Six spin-½ electrons on Haldane's sphere at 2l = 9 with V₀, V₁ and V₂ repulsion, total spin 0

N = 6 spin-½ electrons share the 10 orbitals of one Landau level on a sphere, a finite shell with l = 9/2. That is one flux quantum above the value 2l = 2 N − 4 of the Haldane–Rezayi ν = 1/2 state. With n_m the number of pairs of angular momentum 2l − m (spin triplets for odd m, singlets otherwise), and Haldane's pseudopotentials V_m as coefficients,
H = n₀ + 0.4 n₁ + 0.1 n₂.
Bound the lowest energy E with total spin S = 0.

After allowing for any numerical error, bounds are rounded outwards (lower ones down, upper ones up), and the certificate's constant down. Gaps come from the printed numbers.

The 10 numbers n_m ≥ 0 sum to 15, of which S(S + 1)/2 + 3N(N − 2)/8 = 9 are triplets. Spread evenly over the pair states they give 3.596, the mean energy of all 4,950 states with S = S_z = 0. The best S = 0 vector in 900 occupation states (0.1 s) gives E ≤ 1.335. Gaps to the upper bound are given as shares of the 2.261 gained below that mean.

Minimizing ⟨H⟩ over mean n_m, under conditions that every state obeys, bounds E from below. The rank-k density multipole has the square G_k = 6 + 2 Σ R_k(m) n_m ≥ 0, where the 6j symbol in R_k(m) = 10(−1)^m{9/2 9/2 9−m; 9/2 9/2 k} makes it a polynomial in x = (9 − m)(10 − m)/49.5 − 1: R₁ = x, R₂ = (99 x² + 2 x − 33)/64. The spin density gives G′_k = 18 + 2 (Σ_triplet − 3 Σ_singlet) R_k n_m ≥ 0.
With G₁ alone, the minimum 0.138 has n₂ = 18/13, n₃ = 9 and n₄ = 60/13, where R₁ ≈ 0.131, −0.152, −0.394 and G₁ = 0.
With G₁ and G₂ alone, the minimum 0.608 has n₁ = 1/45, n₂ = 6, n₃ ≈ 6.10 and n₉ = 181/63, where R₂ ≈ −0.182, −0.485, −0.485, 1.000 and G₁ = G₂ = 0.
With G₁, …, G₃ alone, the minimum 0.646 has n₀ ≈ 0.0515, n₂ ≈ 5.95, n₃ ≈ 6.01, n₇ ≈ 0.620 and n₉ ≈ 2.37, where R₃ ≈ 0.294, −0.261, 0.186, −0.348, −1.000 and G₁ = G₂ = G₃ = 0.
Each row gives the bound, and the multipole that its minimum violates most (relative to its constant term), both from unrounded n_m.
conditions | E ≥ | gap | worst multipole | time
G_k, k ≤ 1 | 0.138 | 53% | G₂ = −6.7 | <1 ms
G_k, k ≤ 2 | 0.608 | 32% | G₇ = −2.0 | <1 ms
G_k, k ≤ 3 | 0.646 | 30% | G′₅ = −3.5 | 1 ms
G_k, k ≤ 4 | 0.646 | 30% | G′₅ = −3.5 | 1 ms
G_k, k ≤ 5 | 0.646 | 30% | G′₅ = −3.5 | 1 ms
G_k, k ≤ 6 | 0.646 | 30% | G′₅ = −3.5 | 2 ms
G_k, k ≤ 8 | 0.646 | 30% | G′₅ = −3.3 | 2 ms
all G_k, G′_k | 0.660 | 30% | all ≥ 0 | 4 ms

A rounded certificate for the full linear program subtracts
0.251 G₁ + 0.152 G₂ + 0.009 G₇ + 0.007 G′₅ + 0.034 (triplets − 9)
from H, leaving the constant −2.29200 and pair energies ≥ 0.19565. So E ≥ 15·0.19565 − 2.29200 ≥ 0.642. The best trial state's excess of 0.693 over that sits, by unrounded values, in G₂ (24%), n₅ (21%), G₁ (18%), n₄ (12%), G′₅ (8%) and G₇ (8%), with the other 9% in smaller terms. The unrounded certificate, which isn't printed, proves the stronger 0.660.

For cubic O, O†O + OO† has no three-body part, so it constrains the n_m too. Its positivity for O = a†a†a† (T1: 22 blocks up to 3×3, 40 ms) leaves the bound as it is. Adding O = a†a†a (T2: 27 blocks up to 10×10, 0.1 s) gives 1.045 (gap 13%). In all, 1.045 ≤ E ≤ 1.335, with the lower bound from the run with T2, whose own certificate isn't printed.

The mean n_m at each optimum, and the structure factor from all the unrounded n_m (uncertified):
m | x | spread evenly | linear program | + T1, T2 | best trial
0 | 0.82 | 2.07 | 0 | 0.00 | 0.03
1 | 0.45 | 3.40 | 0.31 | 1.51 | 2.23
2 | 0.13 | 1.64 | 5.36 | 4.42 | 4.11
3 | −0.15 | 2.60 | 6.39 | 3.89 | 2.77
4 | −0.39 | 1.20 | 0 | 1.06 | 1.33
5 | −0.60 | 1.80 | 0 | 1.48 | 2.10
6 | −0.76 | 0.76 | 0 | 0.24 | 0.39
7 | −0.88 | 1.00 | 0.34 | 1.58 | 1.56
8 | −0.96 | 0.33 | 0.64 | 0.28 | 0.14
9 | −1.00 | 0.20 | 1.97 | 0.54 | 0.34
G_k/6 for k = 1, …, 9, linear program: 0, 0, 0.02, 3.01, 0.79, 1.23, 0, 1.39, 0.44.
+ T1, T2: 0.00, 0.10, 0.54, 1.66, 1.21, 0.98, 0.87, 0.86, 0.58.
Best trial: 0.08, 0.18, 0.62, 1.19, 1.23, 1.10, 0.99, 0.81, 0.60.

The same conditions, spin by spin:
S | E ≥ | E ≤
0 | 1.045 | 1.335
1 | 1.056 | 1.303
2 | 1.093 | 1.354
3 | 1.278 | 1.361
No spin is excluded for the ground state. A Zeeman term −B S_z forces S = 3 when B > 0.268.